A particle in a polyomino of 22 squares

A · · · · ·
B C D · · ·
E F G H I J
K L M N O P
Q R S T U V

A to V are unit squares. Bound the lowest eigenvalue λ of the continuum −∇² in the lettered region, with ψ = 0 on its walls. Which shared edges matter most to the lower bound?

Bounds are rounded outwards (lower ones down, upper ones up). Gaps and losses come from the printed bounds.

Enlarging the region lowers λ, so the enclosing 6×5 box gives λ ≥ π²(1/36 + 1/25) ≥ 0.6689. Rounding it into a disc of the same area 22 also lowers it (Faber–Krahn), so λ ≥ 2.4048²π/22 ≥ 0.8258. Along a wall-to-wall chord of length ℓ, the kinetic energy is at least π²/ℓ² per unit probability. Summed over the axis-parallel chords through a point, 1/ℓ² is 1/36 + 1/25 = 61/900 in E, K and Q; 1/36 + 1/16 = 13/144 in F, G, L, M, R and S; 1/36 + 1/9 = 5/36 in H, I, J, N, O, P, T, U and V; 1/25 + 1/9 = 34/225 in B; 1/16 + 1/9 = 25/144 in C and D; 1/25 + 1 = 26/25 in A. So λ ≥ 61π²/900 ≥ 0.6689.

The inscribed 6×3 rectangle EFGHIJKLMNOPQRSTUV gives λ ≤ 5π²/36 ≤ 1.371. A better trial state mixes the normalized ground states of two rectangles, each extended by zero: u₁ on EFGHIJKLMNOPQRSTUV (6×3, level 1.371) and u₂ on BCDEFGKLMQRS (3×4, level 1.714). Where they overlap, (∫uᵢuⱼ, ∫∇uᵢ·∇uⱼ) is (0.534, 0.477) for u₁u₂. These are rounded to the safe side, and ψ = 2u₁ + u₂ has ∫ψ² ≥ 7.136 and ∫|∇ψ|² ≤ 9.106, so λ ≤ 1.277.

Hersch's method gives each shared edge its own number p, and adds p∫ψ² over that edge to the energy on one side and −p∫ψ² on the other, which changes nothing in total. Each square then separates into intervals with these Robin coefficients at their ends (∞ at walls), and λ is at least the lowest square's level. The table gives each interval's two coefficients and its ground state, with rounded constants and coordinates measured within the square, and adds up the exact levels, each rounded down.

square | x ends: ground state | y ends: ground state | level ≥
A | (∞, ∞): sin(πx) | (−2.97, ∞): sinh(2.95(1−y)) | 9.869 − 8.726 = 1.143
B | (∞, −0.58): sin(1.08x) | (−0.75, 2.97): sinh(0.0657(1−y) + 0.022) | 1.159 − 0.005 = 1.154
C | (0.58, 0.04): cos(0.728x − 0.67) | (−0.79, ∞): sin(0.777(1−y)) | 0.529 + 0.604 = 1.133
D | (−0.04, ∞): sin(1.54(1−x)) | (−1.38, ∞): sinh(1.11(1−y)) | 2.386 − 1.231 = 1.155
E | (∞, −0.8): sin(0.759x) | (−0.02, 0.75): cos(0.755y + 0.026) | 0.576 + 0.570 = 1.146
F | (0.8, −0.02): cos(0.775x − 0.80) | (−0.07, 0.79): cos(0.730y + 0.096) | 0.601 + 0.532 = 1.133
G | (0.02, 0.61): cos(0.726x − 0.028) | (−0.22, 1.38): sin(0.781(1−y) + 0.52) | 0.527 + 0.610 = 1.137
H | (−0.61, 0.48): cosh(0.664(1−x) + 0.91) | (−0.41, ∞): sin(1.26(1−y)) | −0.442 + 1.575 = 1.133
I | (−0.48, 0.99): sin(0.172(1−x) + 0.17) | (−0.6, ∞): sin(1.05(1−y)) | 0.029 + 1.108 = 1.137
J | (−0.99, ∞): sin(0.173(1−x)) | (−0.6, ∞): sin(1.05(1−y)) | 0.029 + 1.108 = 1.137
K | (∞, −0.82): sin(0.722x) | (0.76, 0.02): cos(0.791y − 0.77) | 0.520 + 0.625 = 1.145
L | (0.82, −0.13): cos(0.687x − 0.87) | (0.74, 0.07): cos(0.820y − 0.73) | 0.471 + 0.671 = 1.142
M | (0.13, 0.2): cos(0.566x − 0.23) | (0.71, 0.22): cos(0.904y − 0.67) | 0.320 + 0.817 = 1.137
N | (−0.2, 0.48): cos(0.410x + 0.45) | (0.67, 0.41): cos(0.989y − 0.60) | 0.168 + 0.977 = 1.145
O | (−0.48, 0.98): sin(0.159(1−x) + 0.16) | (0.63, 0.6): cos(1.06y − 0.54) | 0.025 + 1.113 = 1.138
P | (−0.98, ∞): sin(0.244(1−x)) | (0.6, 0.6): cos(1.04y − 0.52) | 0.059 + 1.089 = 1.148
Q | (∞, −0.84): sin(0.682x) | (∞, −0.76): sin(0.828y) | 0.464 + 0.686 = 1.150
R | (0.84, −0.19): cos(0.633x − 0.92) | (∞, −0.74): sin(0.861y) | 0.401 + 0.740 = 1.141
S | (0.19, 0.14): cos(0.566x − 0.32) | (∞, −0.71): sin(0.906y) | 0.320 + 0.821 = 1.141
T | (−0.14, 0.43): cos(0.457x + 0.30) | (∞, −0.67): sin(0.963y) | 0.209 + 0.927 = 1.136
U | (−0.43, 0.99): sin(0.336(1−x) + 0.33) | (∞, −0.63): sin(1.02y) | 0.113 + 1.031 = 1.144
V | (−0.99, ∞): sin(0.173(1−x)) | (∞, −0.6): sin(1.05y) | 0.029 + 1.108 = 1.137

Hence λ ≥ 1.133, set by C, F and H. Subdividing tightens this. Each row below uses the optimal p on its grid for the lower bound, and Rayleigh–Ritz with piecewise biquadratic functions for the upper one. Graded parts grow as 1:3:5:… from both ends.

parts per side | numbers p | functions | lower | upper | gap/upper | time
1 | 33 | 67 | 1.139 | 1.177 | 3.2% | 10 ms
2 equal | 154 | 309 | 1.154 | 1.173 | 1.6% | 30 ms
4 equal | 660 | 1321 | 1.1632 | 1.1710 | 0.67% | 70 ms
8 equal | 2728 | 5457 | 1.1671 | 1.1705 | 0.29% | 0.3 s
8 graded | 2728 | 5457 | 1.1683 | 1.1703 | 0.17% | 0.5 s
16 graded | 11088 | 22177 | 1.16963 | 1.17016 | 0.045% | 1.7 s

The certificate's 1.133 closes 89% of the gap between Faber–Krahn's 0.8258 and the upper bound 1.17016.

The undivided squares give 1.139 with optimal p. Here one edge at a time is held at p = 0, a plain Neumann cut, and the others are re-optimized.

edge | size of its best p | λ ≥ | loss
D–G | 1.38 | 1.033 | 0.106
M–S | 0.71 | 1.061 | 0.078
K–L | 0.82 | 1.076 | 0.063
L–R | 0.74 | 1.080 | 0.059
E–F | 0.80 | 1.081 | 0.058
C–F | 0.79 | 1.084 | 0.055
N–T | 0.67 | 1.084 | 0.055
G–H | 0.61 | 1.097 | 0.042
N–O | 0.48 | 1.110 | 0.029
O–P | 0.98 | 1.111 | 0.028
H–N | 0.41 | 1.112 | 0.027
O–U | 0.63 | 1.117 | 0.022
I–O | 0.60 | 1.119 | 0.020
G–M | 0.21 | 1.126 | 0.013

No other edge costs more than the last row. The largest p, 2.97 at A–B, isn't the most needed: its two squares hold 0.6% of the best trial state, and those of D–G hold 12%.